Frustrating spins 3/2 on a 7-site fragment of the triangular lattice

All 7 sites have spin s = 3/2. H = Σ J Sᵢ·Sⱼ over 9 bonds:
J = 1 on 1–2, 1–4, 2–3, 3–5, 4–6, 5–7
J = x on 2–4, 2–5, 4–5
As x rises from 0, bound the first point x* at which the ground state's total spin changes.

Bounds are rounded outwards (lower ones down, upper ones up), and the intercepts and slopes of the states' lines are rounded up. Percentages come from the printed bounds.

Write H = A + xB. For x ≤ 0, Lieb–Mattis applies to the sublattices {1,3,6,7} and {2,4,5}, of spins 4×3/2 = 6 and 3×3/2 = 9/2, so S = 3/2. Let E be the lowest energy with S = 3/2, and F that of the other 10 sectors. Certified diagonalization (0.1 s) gives, at x = 0:
S | multiplets | energy ≥ | slope ⟨B⟩ ≤
1/2 | 210 | −16.819 | 3.742
3/2 | 364 | −17.398 | 4.949
5/2 | 426 | −16.097 | 5.162
7/2 | 400 | −14.284 | 5.415
9/2 | 315 | −11.960 | 5.641
The 6 sectors left out have energy ≥ −9.111.

Split B into solvable pieces, with S(…) summing spins:
  0.5 S(2,4,5)² ≥ 0.5×(1/2)×(3/2) = 0.375
Subtract the squares' s(s+1) terms, 1.5×3.75 = 5.625. So B ≥ 0.375 − 5.625 = −5.25. By Weyl, F ≥ −16.819 − 5.25x while E's state at x = 0 gives E ≤ −17.397 + 4.949x, so x* ≥ 0.578/10.199 ≥ 0.0566.

E and F are concave, so they lie above their chords and below their states' lines ⟨A⟩ + x⟨B⟩. The spin holds while one of E's lines is under F's chords, and has changed once one of F's lines is under E's chords. A coarse scan first finds the spin changed at x = 0.5, so start there.
x = 0.5: E ≥ −15.96 with line −15.984 + 0.05x, and F ≥ −16.054 (S = 1/2) with line −15.682 − 0.741x.
  −17.397 + 4.949x minus F's chord is −0.578 at 0 and 1.1315 at 0.5, so x* ≥ 0.5×0.578/1.7095 ≥ 0.16.
  −15.682 − 0.741x minus E's chord is 1.716 at 0 and −0.0925 at 0.5, so x* ≤ 0.5×1.716/1.8085 ≤ 0.48.
x = 0.3: E ≥ −16.214 with line −16.975 + 2.54x, and F ≥ −16.075 (S = 1/2) with line −16.388 + 1.046x.
  [0, 0.3] is safe: at worst, at 0.3, −16.213 < −16.075.
  −16.975 + 2.54x minus F's chord is −0.138 at 0.3 and 0.349 at 0.5, so x* ≥ 0.3 + 0.2×0.138/0.487 ≥ 0.356.
  −15.682 − 0.741x minus E's chord is 0.3097 at 0.3 and −0.0925 at 0.5, so x* ≤ 0.3 + 0.2×0.3097/0.4022 ≤ 0.455.
x = 0.4: E ≥ −16.024 with line −16.528 + 1.263x, and F ≥ −16.019 (S = 1/2) with line −16.052 + 0.084x.
  [0.3, 0.4] is safe: at worst, at 0.4, −16.022 < −16.019.
  −16.528 + 1.263x minus F's chord is −0.0038 at 0.4 and 0.1575 at 0.5, so x* ≥ 0.4 + 0.1×0.0038/0.1613 ≥ 0.4023.
  −16.052 + 0.084x minus E's chord is 0.0056 at 0.4 and −0.05 at 0.5, so x* ≤ 0.4 + 0.1×0.0056/0.0556 ≤ 0.4101.
x = 0.415: E ≥ −16.0056 with line −16.4496 + 1.0701x, and F ≥ −16.0187 (S = 1/2) with line −15.9977 − 0.0504x.
  −16.528 + 1.263x minus F's chord is −0.0038 at 0.4 and 0.014845 at 0.415, so x* ≥ 0.4 + 0.015×0.0038/0.018645 ≥ 0.4030.
  −15.9977 − 0.0504x minus E's chord is 0.00614 at 0.4 and −0.013016 at 0.415, so x* ≤ 0.4 + 0.015×0.00614/0.019156 ≤ 0.4049.
x = 0.404: E ≥ −16.0182 with line −16.5074 + 1.2113x, and F ≥ −16.0187 (S = 1/2) with line −16.0377 + 0.0475x.
  −16.5074 + 1.2113x minus F's chord is −0.00388 at 0.4 and 0.0006652 at 0.404, so x* ≥ 0.4 + 0.004×0.00388/0.0045452 ≥ 0.4034.
  −16.0377 + 0.0475x minus E's chord is 0.0053 at 0.4 and −0.00031 at 0.404, so x* ≤ 0.4 + 0.004×0.0053/0.00561 ≤ 0.4038.

So 0.4034 ≤ x* ≤ 0.4038. The width is 0.099% of the lower end, and Weyl's bound reached 14% of that end. To first order in x, S = 1/2 would cross at (−16.819 + 17.398)/(4.949 − 3.742) ≈ 0.480. Classical spins start to cant near 0.167. Further diagonalization finds a ground state with S = 1/2 at x = 0.405, 0.5, 1, 1.5, 2, 3, 5 and 10.